Jaynes–Cummings–Hubbard model on the edge-centred honeycomb lattice at filling 1

Each site of the infinite edge-centred honeycomb lattice (A sites at the corners of hexagons and B sites on their edges) holds any number of photons a, and one two-level atom with lowering operator σ, so that n = a†a + σ†σ counts excitations. An A site (2/5 of all) has 3 neighbours, and a B site has 2 neighbours.
H = −Σ_⟨ij⟩ K_ij + Σ u_i, with K_ij = a_i†a_j + h.c. and u = −6σ†σ − 6(a†σ + σ†a).
Bound e, the lowest energy per site at mean density ⟨n⟩ = 1.

Bounds and percentage ranges are rounded outwards (lower ends down, upper ends up), and the tail's coefficients down. Gaps and other percentages come from the printed numbers.

Anderson's bound writes H as a sum of overlapping cluster Hamiltonians h, each at least its lowest level. A chemical potential handles the density: replacing u by v = u + 6n shifts e by 6. Each h conserves N = Σ n, so small N can be diagonalized (levels at or near the minimum are rounded down, to certified floors). For the tail of large N, h is bounded by a sum of one-site floors, since ±K_ij ≤ n_i + n_j, and a tangent to the lower polariton, −3 − √(9 + 36n), gives u ≥ −625/76 − (36/19)n.
A bond, from A to B, has h = −K₁₂ + (1/3)v₁ + ½v₂. For N = 0…5 the lowest levels are 0, −2, −3.3177, −3.033, −2.556, −1.964, and none is below −1.294 from there to N = 9. For whole n the floor is (7/19)n − 625/228 ≥ 0.36n − 625/228 on A and (20/19)n − 625/152 ≥ 0.36n − 625/152 on B, so h ≥ 0.36N − 6.8531, which is at least −3.2531 from N = 10 on. So e ≥ −6 + 1.2 × (−3.3177) ≥ −9.982.

Trial states bound e from above. The best Gutzwiller product of one-site states that was found has n = 1 on A, and n = 1 on B. On-site energy −9.708 and hopping 0 give e ≤ −9.708. Products of clusters of 2 and 1 sites, holding 1/3 of the bonds, give −9.745. Those of 4 and 2 sites, holding 7/12 of the bonds, give −9.776. A pair gas starts from n = 1 everywhere, each site in its lowest state, with energy −9.708. Exciting a bond to the normalized first-order correction to its two sites costs Δ = 7.433, with matrix element τ = 0.8378. Let ψ be the square root of a distribution that excites disjoint bonds with weight y² each, y = 0.11. As ψ ≥ 0 and no off-diagonal element of H is positive, other hops can be dropped, and a bond that is excited with probability w adds at most w(Δ − 2τ/y). The monomer–dimer recursion gives w ≥ 0.01154. With 1.2 bonds per site that adds at most −0.108, so e ≤ −9.816.

In the table, a cluster's bonds first have equal weights within a class, each with its share of its ends. Then each u, n and bond gets its own weight. The chemical potential is optimized for every entry. Sectors up to the listed N (lower for a row's smaller clusters) are certified one by one, on symmetric states, which hold the lowest level by Perron–Frobenius. A star is all the bonds at one site. An asterisk means that the tail's floor is reached, so a higher N could do better. Gaps from the reweighted bounds to −9.816 are relative to T = 0.211, the size of the retained hopping energy in the pair gas.
clusters | sites | N ≤ | states in the largest sector | e ≥ (equal) | e ≥ (reweighted) | gap | seconds
bonds | 2 | 18 | 72 | −9.982 | −9.982 | 79% | 0.1
pairs of adjacent bonds | 3, 3 | 33 | 2212 | −9.907 | −9.891* | 36% | 4
stars | 4, 3 | 43 | 37244 | −9.886 | −9.871* | 26% | 20

For the stars, leaving the weights of n, of u or of the bonds unoptimized gives −9.879, −9.885 or −9.871. With all weights free, also making equivalent sites agree on every P(n) up to n = 4 gives −9.868. Thus −9.868 ≤ e ≤ −9.816, and the Gutzwiller bound is too high by 51% to 76% of T.

With the hopping scaled by s, using reweighted bonds:
s | e ≥ | Gutzwiller e ≤
1/4 | −9.726 | −9.708
1/2 | −9.777 | −9.708
3/4 | −9.862 | −9.708
5/4 | −10.135 | −9.730
3/2 | −10.323 (limited by the tail) | −9.858
2 | −10.798 (limited by the tail) | −10.328
As e is concave in s, the true hopping energy at s = 1 is at least (−10.798 + 9.816)/1 = −0.982 and at most (−9.816 + 9.726)/0.75 = −0.12.